Diffusion coefficient of an exclusion process whose hops depend on four neighbours

Each site of an infinite chain is empty (0) or holds a particle (1). Strings of adjacent sites change at these rates:
001000 ⇌ 000100: 2 both ways
001001 ⇌ 000101: 1 both ways
001010 ⇌ 000110: 1 both ways
001011 ⇌ 000111: 1 both ways
011000 ⇌ 010100: 1 both ways
011001 ⇌ 010101: 1 both ways
011010 ⇌ 010110: 1 both ways
101000 ⇌ 100100: 1 both ways
101010 ⇌ 100110: 1 both ways
101011 ⇌ 100111: 2 both ways
111000 ⇌ 110100: 1 both ways
111001 ⇌ 110101: 2 both ways
In equilibrium the sites are independent, and 0, 1 have probabilities 1/3, 2/3. Particles are conserved, so there is no gap: if nothing else is conserved, hydrodynamics predicts that a wave of small wave number k relaxes at the rate Dk². Bound the Green–Kubo coefficient D.

Bounds are rounded outwards (lower ones down, upper ones up). Percentages come from the printed bounds, and the one after “at least” is rounded down.

The density is 2/3, and the particle number's variance per site is χ = 2/9. By the Varadhan–Spohn formula, Dχ is the infimum of ΣPc(d + δG)². The sum is over the forward moves, of probability P, rate c and particle displacement d, and δG is the change in any weighted count G of local patterns. G = 0 gives Dχ ≤ (2/729)(2) + (4/729) + (4/729) + (8/729) + (4/729) + (8/729) + (8/729) + (4/729) + (8/729) + (16/729)(2) + (8/729) + (16/729)(2) = 124/729, so D ≤ 62/81.

Upper bounds. Let N count a pattern, with * for any site. Scaling one count optimally removes b²/A, where b = ΣPc·d·δG and A = ΣPc·δG². For G = N(1*111) − N(111*1), the flux Pc, in units of 1/59049, splits by (d, δG) as (1, −1): 3712, (1, 0): 5212, (1, 1): 1120. The distinct gains from a pattern of up to 5 sites that contains no 0, alone or less its mirror image:
G | b | A | D ≤
N(1*11) | −16/729 | 400/6561 | 0.7299
N(1**11) | −8/6561 | 328/2187 | 0.7654
N(1*111) | −16/729 | 976/19683 | 0.7218
N(1*11) − N(11*1) | −32/729 | 560/6561 | 0.6639
N(1**11) − N(11**1) | −16/6561 | 0.07451 | 0.7651
N(1*111) − N(111*1) | −32/729 | 0.08183 | 0.6595
Together, N(1*111) − N(111*1) and N(1**11) − N(11**1) have A = [[4832,2496], [2496,4400]]/59049 and b = (−32/729, −16/6561). The weights −A⁻¹b = (0.735, −0.384) remove b·A⁻¹b, and give D ≤ 0.6245.

Lower bounds. Take other reversible rates a, of either sign, on the same moves, such that forward minus backward rates in a window equal h(window less its last site) − h(window less its first). Then ΣPa·δG = 0 for every G, and Cauchy–Schwarz gives Dχ ≥ (ΣPad)²/Σ(Pa²/c).

Optimizing over all patterns, or all such rates, within a window:
sites | independent choices of a | D ≥ | D ≤ | seconds
2 | – | – | 0.7655 | <0.01
3 | – | – | 0.7655 | <0.01
4 | – | – | 0.6639 | <0.01
5 | – | – | 0.6241 | 0.01
6 | 1 | none | 0.6133 | 0.02
7 | – | – | 0.6019 | 0.2
8 | 3 | 0.3006 | 0.5963 | 0.5
10 | 13 | 0.5149 | – | 1

So 0.5149 ≤ D ≤ 0.5963, a width of 14% of the upper bound. The uncorrelated estimate G = 0 is too high by at least 28%. With the same rates at other densities (a on 8 sites, G on 7):
density | bound from G = 0 | D ≥ | D ≤
2/11 | 1.425 | 1.304 | 1.408
2/5 | 1.047 | 0.5751 | 0.9578
6/7 | 0.4457 | 0.3159 | 0.3690
18/19 | 0.1921 | 0.1703 | 0.1769